A Landau-level droplet of ten bosons at L = 41 with contact repulsion: bounds from smaller clusters

Ten bosons in the plane are restricted to one Landau level, with orbitals of angular momentum 0, 1, 2, … and total angular momentum L = 41, which leaves 19,466 states. A pair of relative angular momentum m (even) has the energy V_m = 1 at m = 0 and 0 beyond. Bound the least interaction energy E.

Bounds are rounded outwards (lower ones down, upper ones up), the certificate's constant down, and the first term of each S(x) up. Gaps come from the printed numbers.

The energy is Σ V_m n_m, where n_m ≥ 0 is the mean number of pairs with that m, so conditions on the n_m bound it from below. The m of the 45 pairs sum to 10/2 times the part of L that isn't in the centre of mass, so Σ m n_m ≤ 10·41/2 = 205, a mean m ≤ 41/9. That allows n₂ = 45, so it gives only E ≥ 0.

The guiding-centre structure factor at wave number √x is a mean square. Averaged over directions, that says S(x) = 5 exp(x/2) + Σ n_m L_m(x) ≥ 0, with Laguerre's L_m. With the first term rounded up, that optimum has S(1.5) ≈ 10.59 + 45·(−0.875) ≈ −28.8. Imposing it at 19 points up to x = 5 gives 2.46, at n₀ ≈ 2.47, n₂ ≈ 23.25, n₆ ≈ 6.34, n₈ ≈ 10.12 and n₁₄ ≈ 2.82 (rounded afterwards). The rounded certificate is V_m ≥ 0.3503 − 0.0367 m + 0.512 L_m(0.8) + 0.11 L_m(2) + 0.027 L_m(2.5) for m = 0, 2, …, 40, so E ≥ 45·0.3503 − 0.0367·205 − 0.512·7.46 − 0.11·13.6 − 0.027·17.46 ≥ 2.45. The unrounded certificate, which isn't printed, proves the stronger 2.46.

Clusters give another bound. Let e_k(M) be the least energy of k particles with angular momentum M. Any k of the ten have the same energy per pair as the whole, and a mean internal M ≤ 41(k − 1)/9, so the lower convex hull of e_k over all M ≤ 41 bounds that energy. Only M near the mean are listed, but the hull also takes in the others, bounded by diagonalization or by the hull for k − 1.
k = 3, mean M ≤ 82/9: the bound on e₃(6) is already 0, so there is no gain.
k = 4, mean M ≤ 41/3: the bound on e₄(12) is already 0, so there is no gain.
k = 5, mean M ≤ 164/9: for M = 14 to 23, e₅ ≥ 1.2296, 0.6294, 0.6294, 0.6294, 0.6294, 0.6294, 0, 0, 0, 0. The hull rests on M = 15 and 20, so E ≥ (45/10)·[(16/45)·0.6294 + (29/45)·0] ≥ 1.00.
k = 6, mean M ≤ 205/9: for M = 18 to 27, e₆ ≥ 1.7095, 1.7095, 1.1409, 1.1409, 1.1409, 1.1409, 0.6185, 0.6185, 0.6185, 0.6185. The hull rests on M = 20 and 24, so E ≥ (45/15)·[(11/36)·1.1409 + (25/36)·0.6185] ≥ 2.33.

From above, the best single configuration, in the orbitals 0³ 5⁶ 11¹ (exponents are occupations), has n₀, n₂, …, n₁₄ ≈ 8.62, 14.13, 9.45, 3.55, 2.53, 4.16, 1.10, 0.67 and, from all its unrounded n_m, E ≤ 8.62. Diagonalization gives 5.15, 17.03, 5.81, 7.04, 4.42, 2.50, 1.72, 0.93 and E ≤ 5.16, with one unit of L in the centre of mass.
bound | largest matrix | E ≥ | gap/5.16 | time
pairs | 1 | 0.00 | 100% | –
pairs and S(x) | 1 | 2.46 | 52% | 20 ms
k = 3 | 24 | 0.00 | 100% | 20 ms
k = 4 | 84 | 0.00 | 100% | 20 ms
k = 5 | 291 | 1.00 | 81% | 80 ms
k = 6 | 1057 | 2.33 | 55% | 1 s

For L = 38 to 43, the best of these methods, rerun at each L, put E in [3.02, 5.56], [2.83, 5.50], [2.64, 5.16], [2.46, 5.16], [2.28, 4.87], [2.09, 4.85].